Barta and Temple with polynomials for a Coulomb-plus-linear potential in a ball

(a) A particle in the unit ball, with ψ = 0 on the boundary, has H = −∇² + V with V = 4r − 2/r (ħ²/2m = 1). E₀ is its lowest energy with angular momentum ℓ = 1. Enclose E₀.
(b) As in (a), with V = 8r − 2/r.

Bounds are rounded outwards (lower ones down, upper ones up), the second level without V is rounded down, and energy variances are rounded up. Gaps and percentages come from the rounded numbers as printed.

(a) Writing ψ = rYf(r), with Y a spherical harmonic, makes f a radial function in 5 dimensions, with ∇²f = f″ + 4f′/r and weight r⁴.

If f > 0 inside, Barta's inequality gives E₀ ≥ inf U, where U = Hf/f.

For f = (1 − r)(1 − 2r/3) = 1 − 5r/3 + 2r²/3, Hf = 14/(3r) − 10/3 + 8r/3 − 20r²/3 + 8r³/3, and
  r(3 − 2r)(U − 35/2) = 14 − 97r/2 + 47r² − 8r³ = (r − 1/2)²(87/8 − 8r) + (225/8)(r − 19/30)² ≥ 0
so E₀ ≥ 35/2 = 17.5.

Without V the second level of this sector is j² > 59, with j the second zero of the Bessel function of order 3/2. As for hydrogen, −(1/12)∇² − 2/r ≥ −(1/2)²/(1/12) = −3, which leaves 11/12 of the kinetic energy. As
  V + 2/r = 4r ≥ 0
H's second level is E₁ ≥ 649/12 − 3 > 51 = ρ. If E₁ ≥ ρ, then (H − E₀)(H − ρ) ≥ 0, so a state of mean energy η < ρ and variance σ² gives Temple's bounds η − σ²/(ρ − η) ≤ E₀ ≤ η.

For f = 1 − r − r²/2 + r³/2, (H − 19)f = 2/r − 12 + 15r + 9r²/2 − 23r³/2 + 2r⁴. Averaging over the normalized measure, ⟨rⁿ⟩ = 5/(n + 5). Then
  ‖f‖² = ⟨1 − 2r + 2r³ − 3r⁴/4 − r⁵/2 + r⁶/4⟩ = 1 − 5/3 + 5/4 − 5/12 − 1/4 + 5/44 = 1/33
  (f, (H − 19)f) = ⟨2/r − 14 + 26r − 7r²/2 − 59r³/2 + 75r⁴/4 + 6r⁵ − 27r⁶/4 + r⁷⟩ = 5/2 − 14 + 65/3 − 5/2 − 295/16 + 125/12 + 3 − 135/44 + 5/12 = −1/176
  ‖(H − 19)f‖² = ⟨4/r² − 48/r + 204 − 342r + 71r² + 419r³ − 1491r⁴/4 − 87r⁵/2 + 601r⁶/4 − 46r⁷ + 4r⁸⟩ = 20/3 − 60 + 204 − 285 + 355/7 + 2095/8 − 2485/12 − 87/4 + 3005/44 − 115/6 + 20/13 = 2159/24024
so η = 19 + (−1/176)/(1/33) = 301/16 and σ² = (2159/24024)/(1/33) − (3/16)² < 2.94. Thus E₀ ≥ 301/16 − 2.94/(51 − 301/16) > 18.721.

So 18.721 ≤ E₀ ≤ 18.813, a gap of 0.45% of the kinetic energy (20.3). Numerically (uncertified) E₀ ≈ 18.7622. On the same scale the lower bounds 17.500 and 18.721 miss it by 6.2% and 0.20%, and the upper by 0.25%.

(b) For f = (1 − r)(1 − 2r/3) = 1 − 5r/3 + 2r²/3, Hf = 14/(3r) − 10/3 + 20r/3 − 40r²/3 + 16r³/3, and
  r(3 − 2r)(U − 99/5) = 14 − 277r/5 + 318r²/5 − 16r³ = (r − 11/20)²(46 − 16r) + 17/200 + r/25 ≥ 0
so E₀ ≥ 99/5 = 19.8.

As for hydrogen, −(1/12)∇² − 2/r ≥ −(1/2)²/(1/12) = −3, which leaves 11/12 of the kinetic energy. As
  V + 2/r = 8r ≥ 0
H's second level is E₁ ≥ 649/12 − 3 > 51 = ρ.

For f = 1 − 6r/5 − r²/5 + 2r³/5, (H − 21)f = 14/(5r) − 83/5 + 132r/5 − 31r²/5 − 10r³ + 16r⁴/5. Averaging over the normalized measure, ⟨rⁿ⟩ = 5/(n + 5). Then
  ‖f‖² = ⟨1 − 12r/5 + 26r²/25 + 32r³/25 − 23r⁴/25 − 4r⁵/25 + 4r⁶/25⟩ = 1 − 2 + 26/35 + 4/5 − 23/45 − 2/25 + 4/55 = 424/17325
  (f, (H − 21)f) = ⟨14/(5r) − 499/25 + 1144r/25 − 836r²/25 − 362r³/25 + 27r⁴ − 108r⁵/25 − 116r⁶/25 + 32r⁷/25⟩ = 7/2 − 499/25 + 572/15 − 836/35 − 181/20 + 15 − 54/25 − 116/55 + 8/15 = 43/23100
  ‖(H − 21)f‖² = ⟨196/(25r²) − 2324/(25r) + 2117/5 − 4556r/5 + 4234r²/5 + 564r³/25 − 2979r⁴/5 + 7324r⁵/25 + 1508r⁶/25 − 64r⁷ + 256r⁸/25⟩ = 196/15 − 581/5 + 2117/5 − 2278/3 + 4234/7 + 141/10 − 331 + 3662/25 + 1508/55 − 80/3 + 256/65 = 9077/150150
so η = 21 + (43/23100)/(424/17325) = 35745/1696 and σ² = (9077/150150)/(424/17325) − (129/1696)² < 2.47. Thus E₀ ≥ 35745/1696 − 2.47/(51 − 35745/1696) > 20.993.

So 20.993 ≤ E₀ ≤ 21.077, a gap of 0.41% of the kinetic energy (20.4). Numerically (uncertified) E₀ ≈ 21.0571. On the same scale the lower bounds 19.800 and 20.993 miss it by 6.2% and 0.31%, and the upper by 0.098%.